Bounds from the relative motion of a pair: 2 electrons (1 up, 1 down) in a 2D trap at coupling 10

In the 2D continuum and in oscillator units, 2 electrons (1 up, 1 down) have H = Σ (pᵢ² + rᵢ²)/2 + Σ 10/rᵢⱼ, with one pair. Bound the lowest energy E.

Final and intermediate bounds are rounded outwards (lower ones down, upper ones up), with their coefficients rounded in the safe direction. Gaps come from the printed bounds.

1. Hall and Post's identity. Σ pᵢ² = ((Σ pᵢ)² + Σ (pᵢ − pⱼ)²)/2, and the same holds for positions. So H is the centre of mass, at 1, plus h = −∇² + r²/4 + 10/r.

2. The pair. If φu > 0 and Q = r(h − ε)(φu)/φ ≥ 0, then h ≥ ε at that angular momentum, by Barta's inequality. The polynomial u is the series solution of Q = 0, cut off and rounded down.
ε = 5.8, φ = exp(−0.075r²): Q = −ru″ − (1 − 0.3r²)u′ + (10 − 5.5r + 0.2275r³)u.
Then u = 1 + 10r gives Q ≥ 94.5r − 52r² + 0.227r³ + 2.27r⁴ ≥ r(r − 2.731)²(12.625 + 2.27r), term by term.
ε = 6.09, φ = exp(−0.16r²): Q = −ru″ − (1 − 0.64r²)u′ + (10 − 5.45r + 0.1476r³)u.
Then u = 1 + 10r + 23.6r² gives Q ≥ 0.15r + 187.9r² − 98.27r³ + 1.476r⁴ + 3.483r⁵ ≥ r²(r − 2.93)²(21.88 + 3.483r), term by term.
ε = 6.22, φ = exp(−0.2r²): Q = −ru″ − (1 − 0.8r²)u′ + (10 − 5.42r + 0.09r³)u.
Then u = 1 + 10r + 23r² + 20r³ gives Q ≥ 2.58r + 3.8r² + 112r³ − 59.5r⁴ + 2.07r⁵ + 1.8r⁶ ≥ r³(r − 2.96)²(12.72 + 1.8r), term by term.
ε = 6.34, φ = exp(−0.23r²): Q = −ru″ − (1 − 0.92r²)u′ + (10 − 5.42r + 0.0384r³)u.
Then u = 1 + 10r + 23.6r² + 21.2r³ + 7.97r⁴ gives Q ≥ 0.18r + 0.2r² + 0.0304r³ + 23.69r⁴ − 12.97r⁵ + 0.8140r⁶ + 0.3060r⁷ ≥ r⁴(r − 2.98)²(2.637 + 0.3060r), term by term.
The first polynomial gives E ≥ 1 + 5.8 = 6.8, and the last E ≥ 1 + 6.34 = 7.34.

3. A trial state. With both in exp(−r²/2), the relative motion has the oscillator energy 1, half of it kinetic, and Σ⟨1/rᵢⱼ⟩ = √(π/2) ≤ 1.2534.

4. The upper bound. Stretching only the relative coordinates by t gives ⟨H⟩ ≤ 1 + 1/(2t²) + t²/2 + 12.534/t. At t = 2.35, E ≤ 9.186.

Result: 7.34 ≤ E ≤ 9.186. Relative to the trial energy's rise above the free level, 9.186 − 2 = 7.186, the gaps are 33.2% (first polynomial) and 25.7% (last polynomial). The pair's numerical solution, which guided each ε, would raise 7.34 to 7.384 (uncertified).

Second case. 2 electrons (1 up, 1 down) have H = Σ (pᵢ² + rᵢ²)/2 + Σ 15/rᵢⱼ, with one pair.

1. Hall and Post's identity. Σ pᵢ² = ((Σ pᵢ)² + Σ (pᵢ − pⱼ)²)/2, and the same holds for positions. So H is the centre of mass, at 1, plus h = −∇² + r²/4 + 15/r.

2. The pair.
ε = 7.5, φ = exp(−0.075r²): Q = −ru″ − (1 − 0.3r²)u′ + (15 − 7.2r + 0.2275r³)u.
Then u = 1 + 15r gives Q ≥ 217.8r − 103.5r² + 0.2275r³ + 3.412r⁴ ≥ r(r − 3.16)²(21.79 + 3.412r), term by term.
ε = 7.7, φ = exp(−0.13r²): Q = −ru″ − (1 − 0.52r²)u′ + (15 − 7.18r + 0.1824r³)u.
Then u = 1 + 15r + 54.4r² gives Q ≥ 0.22r + 716.1r² − 333.9r³ + 2.736r⁴ + 9.922r⁵ ≥ r²(r − 3.259)²(67.407 + 9.922r), term by term.
ε = 7.97, φ = exp(−0.2r²): Q = −ru″ − (1 − 0.8r²)u′ + (15 − 7.17r + 0.09r³)u.
Then u = 1 + 15r + 54.4r² + 80.0r³ + 56.0r⁴ gives Q ≥ 0.23r + 0.45r² + 1.082r³ + 459.7r⁴ − 217.5r⁵ + 7.2r⁶ + 5.04r⁷ ≥ r⁴(r − 3.35)²(40.96 + 5.04r), term by term.
ε = 8.078, φ = exp(−0.24r²): Q = −ru″ − (1 − 0.96r²)u′ + (15 − 7.118r + 0.0196r³)u.
Then u = 1 + 15r + 54.4r² + 80.4r³ + 57.7r⁴ + 21.0r⁵ + 3.52r⁶ gives Q ≥ 0.282r + 0.03r² + 0.0484r³ + 0.0588r⁴ + 0.2056r⁵ + 5.697r⁶ − 3.650r⁷ + 0.4116r⁸ + 0.06899r⁹ ≥ r⁶(r − 2.66)²(0.7786 + 0.06899r), term by term.
The first polynomial gives E ≥ 1 + 7.5 = 8.5, and the last E ≥ 1 + 8.078 = 9.078.

3. A trial state. As in the last case.

4. The upper bound. Stretching only the relative coordinates by t gives ⟨H⟩ ≤ 1 + 1/(2t²) + t²/2 + 18.801/t. At t = 2.7, E ≤ 11.677.

Result: 9.078 ≤ E ≤ 11.677. Relative to the trial energy's rise above the free level, 11.677 − 2 = 9.677, the gaps are 32.8% (first polynomial) and 26.9% (last polynomial). The pair's numerical solution would raise 9.078 to 9.101 (uncertified).

Third case. 2 electrons (1 up, 1 down) have H = Σ (pᵢ² + rᵢ²)/2 + Σ 20/rᵢⱼ, with one pair.

1. Hall and Post's identity. Σ pᵢ² = ((Σ pᵢ)² + Σ (pᵢ − pⱼ)²)/2, and the same holds for positions. So H is the centre of mass, at 1, plus h = −∇² + r²/4 + 20/r.

2. The pair.
ε = 8.9, φ = exp(−0.05r²): Q = −ru″ − (1 − 0.2r²)u′ + (20 − 8.7r + 0.24r³)u.
Then u = 1 + 20r gives Q ≥ 391r − 170r² + 0.24r³ + 4.8r⁴ ≥ r(r − 3.42)²(33.07 + 4.8r), term by term.
ε = 9.2, φ = exp(−0.13r²): Q = −ru″ − (1 − 0.52r²)u′ + (20 − 8.68r + 0.1824r³)u.
Then u = 1 + 20r + 97r² + 190r³ gives Q ≥ 3.32r + 66.8r² + 3050r³ − 1350r⁴ + 17.6r⁵ + 34.6r⁶ ≥ r³(r − 3.441)²(255.71 + 34.6r), term by term.
ε = 9.42, φ = exp(−0.175r²): Q = −ru″ − (1 − 0.7r²)u′ + (20 − 8.72r + 0.1275r³)u.
Then u = 1 + 20r + 97.8r² + 199r³ + 204r⁴ gives Q ≥ 0.08r + 4.6r² + 0.2315r³ + 2765r⁴ − 1196r⁵ + 25.37r⁶ + 26.01r⁷ ≥ r⁴(r − 3.604)²(212.85 + 26.01r), term by term.
ε = 9.59, φ = exp(−0.225r²): Q = −ru″ − (1 − 0.9r²)u′ + (20 − 8.69r + 0.0475r³)u.
Then u = 1 + 20r + 97.82r² + 200.0r³ + 207.8r⁴ + 118.3r⁵ + 36.47r⁶ gives Q ≥ 0.03r + 0.6r² + 1.2677r³ + 1.45r⁴ + 0.02445r⁵ + 243.22r⁶ − 110.12r⁷ + 5.6192r⁸ + 1.7323r⁹ ≥ r⁶(r − 3.648)²(18.258 + 1.7323r), term by term.
The first polynomial gives E ≥ 1 + 8.9 = 9.9, and the last E ≥ 1 + 9.59 = 10.59.

3. A trial state. As in the last case.

4. The upper bound. Stretching only the relative coordinates by t gives ⟨H⟩ ≤ 1 + 1/(2t²) + t²/2 + 25.068/t. At t = 2.94, E ≤ 13.907.

Result: 10.59 ≤ E ≤ 13.907. Relative to the trial energy's rise above the free level, 13.907 − 2 = 11.907, the gaps are 33.7% (first polynomial) and 27.9% (last polynomial). The pair's numerical solution would raise 10.59 to 10.633 (uncertified).